Three lower bounds compared for a cosh-type well in two-dimensional hyperbolic space

(a) A particle in two-dimensional hyperbolic space of curvature −1 has H = −∇² + V with V = 2 cosh⁴r − 20 sech²r (ħ²/2m = 1), where r is the distance from a fixed point. E₀ is its lowest energy. Bound E₀ by a solvable potential, by a factorization and by Temple's inequality.
(b) As in (a), with V = 2 cosh⁴r − 36 sech²r.

Bounds are rounded outwards (lower ones down, upper ones up), and energy variances are rounded up. Gaps, percentages and ratios of misses come from the rounded numbers as printed.

(a) The ground state has no node, so work among radial states. Here ∇²ψ = ψ″ + ψ′ coth r, with weight sinh r. Put y = sech²r ∈ (0, 1], so that y′ = −2y tanh r, tanh²r = 1 − y and V = 2/y² − 20y.

The Pöschl–Teller potential V₀ = −238y/9 has levels eₙ = 1/4 − (25/6 − 2n)² for n < 25/12, and a continuum from 1/4. Since
  y²(V − V₀ − 247/30) = 2 − 247y²/30 + 58y³/9 = (y − 17/20)²(49/18 + 58y/9) + (239/7200 − 17y/600) ≥ 0
min–max gives E₀ ≥ −154/9 + 247/30 = −799/90.

For real W(r), integrating ‖ψ′ + Wψ‖² by parts gives H = A†A + U, with A = d/dr + W and U = V + div W − W², where div W = W′ + W coth r. As A†A ≥ 0, E₀ ≥ inf U, and a number lies under U if the difference can be written with no negative term. With W = (a/y + b) tanh r, U = (2 − a²)/y² + (a² − 2ab + 3a)/y + 2ab − b² − a + b + (b² + b − 20)y, and inf U is largest near a = 1.05 and b = 3.76. For W = (21/(20y) + 94/25) tanh r,
  div W = 63/(20y) + 271/100 + 94y/25 and W² = 441/(400y²) + 13587/(2000y) + 3901/625 − 8836y/625
  U = 359/(400y²) − 7287/(2000y) − 8829/2500 − 1314y/625
  y²(U + 419/50) = 359/400 − 7287y/2000 + 12121y²/2500 − 1314y³/625 = (1 − y)[(1314/625)(y − 6865/10512)² + 71/84096] ≥ 0
so E₀ ≥ −419/50 = −8.38.

Let E₁ be the next level in this sector. The Pöschl–Teller potential V₀ = −42y has levels eₙ = 1/4 − (11/2 − 2n)² for n < 11/4, and a continuum from 1/4. Since
  y²(V − V₀ − 18) = 2 − 18y² + 22y³ = 22y(y − 1/2)² + 4(y − 11/16)² + 7/64 ≥ 0
min–max gives E₁ ≥ −12 + 18 = 6. If E₁ ≥ ρ, then (H − E₀)(H − ρ) ≥ 0, so a state of mean energy η < ρ and variance σ² gives Temple's bounds η − σ²/(ρ − η) ≤ E₀ ≤ η.

For ψ = (1 − y/2)φ with φ = (sech r)^(13/2), (H + 8)ψ = (2/y² − 1/y − 111/4 + 453y/8 − 243y²/8)φ. Averaging over the normalized φ², ⟨yⁿ⁺¹⟩/⟨yⁿ⟩ = (n + 6)/(n + 7), so ⟨1/y⁴⟩ = 3, ⟨1/y³⟩ = 2, ⟨1/y²⟩ = 3/2, ⟨1/y⟩ = 6/5, ⟨y⟩ = 6/7, ⟨y²⟩ = 3/4, ⟨y³⟩ = 2/3 and ⟨y⁴⟩ = 3/5. Then
  ‖ψ‖² = ⟨1 − y + y²/4⟩ = 1 − 6/7 + 3/16 = 37/112
  (ψ, (H + 8)ψ) = ⟨2/y² − 2/y − 109/4 + 141y/2 − 939y²/16 + 243y³/16⟩ = 3 − 12/5 − 109/4 + 423/7 − 2817/64 + 81/8 = −251/2240
  ‖(H + 8)ψ‖² = ⟨4/y⁴ − 4/y³ − 110/y² + 282/y + 8565/16 − 49311y/16 + 313101y²/64 − 110079y³/32 + 59049y⁴/64⟩ = 12 − 8 − 165 + 1692/5 + 8565/16 − 147933/56 + 939303/256 − 36693/16 + 177147/320 = 853/1792
so η = −8 + (−251/2240)/(37/112) = −6171/740 and σ² = (853/1792)/(37/112) − (251/740)² < 1.33. Thus E₀ ≥ −6171/740 − 1.33/(6 + 6171/740) > −8.432.

So −8.380 ≤ E₀ ≤ −8.339, a gap of 0.42% of the zero-point energy (9.65). Numerically (uncertified) E₀ ≈ −8.3543. On the same scale the lower bounds −8.878, −8.380 and −8.432 miss it by 5.4%, 0.27% and 0.81%, and the upper by 0.16%. Here the factorization comes 0.0777/0.0257 ≈ 3.0 times closer than Temple's inequality.

(b) Put y = sech²r ∈ (0, 1], so that y′ = −2y tanh r, tanh²r = 1 − y and V = 2/y² − 36y.

The Pöschl–Teller potential V₀ = −42y has levels eₙ = 1/4 − (11/2 − 2n)² for n < 11/4, and a continuum from 1/4. Since
  y²(V − V₀ − 157/20) = 2 − 157y²/20 + 6y³ = (y − 7/8)²(499/192 + 6y) + (49/960)(y − 25/56)² ≥ 0
min–max gives E₀ ≥ −30 + 157/20 = −443/20.

With W = (a/y + b) tanh r, U = (2 − a²)/y² + (a² − 2ab + 3a)/y + 2ab − b² − a + b + (b² + b − 36)y, and inf U is largest near a = 0.781 and b = 5.29. For W = (4/(5y) + 79/15) tanh r,
  div W = 12/(5y) + 67/15 + 79y/15 and W² = 16/(25y²) + 584/(75y) + 869/45 − 6241y/225
  U = 34/(25y²) − 404/(75y) − 668/45 − 674y/225
  y²(U + 328/15) = 34/25 − 404y/75 + 316y²/45 − 674y³/225 = (1 − y)[(674/225)(y − 453/674)² + 23/3370] ≥ 0
so E₀ ≥ −328/15 > −21.867.

The Pöschl–Teller potential V₀ = −56y has levels eₙ = 1/4 − (13/2 − 2n)² for n < 13/4, and a continuum from 1/4. Since
  y²(V − V₀ − 35/2) = 2 − 35y²/2 + 20y³ = (y − 7/12)²(35/6 + 20y) + 13/864 ≥ 0
min–max gives E₁ ≥ −20 + 35/2 = −5/2.

For ψ = φ = (sech r)^(13/2), (H + 143/4)ψ = (2/y² + 51y/4)φ. Averaging over the normalized φ², ⟨yⁿ⁺¹⟩/⟨yⁿ⟩ = (n + 6)/(n + 7), so ⟨1/y⁴⟩ = 3, ⟨1/y²⟩ = 3/2, ⟨1/y⟩ = 6/5, ⟨y⟩ = 6/7 and ⟨y²⟩ = 3/4. Then
  (ψ, (H + 143/4)ψ) = ⟨2/y² + 51y/4⟩ = 3 + 153/14 = 195/14
  ‖(H + 143/4)ψ‖² = ⟨4/y⁴ + 51/y + 2601y²/16⟩ = 12 + 306/5 + 7803/64 = 62439/320
so η = −143/4 + 195/14 = −611/28 and σ² = 62439/320 − (195/14)² < 1.12. Thus E₀ ≥ −611/28 − 1.12/(−5/2 + 611/28) > −21.880.

So −21.867 ≤ E₀ ≤ −21.821, a gap of 0.38% of the zero-point energy (12.2). Numerically (uncertified) E₀ ≈ −21.8411. On the same scale the lower bounds −22.150, −21.867 and −21.880 miss it by 2.5%, 0.21% and 0.32%, and the upper by 0.16%. Here the factorization comes 0.0389/0.0259 ≈ 1.5 times closer than Temple's inequality.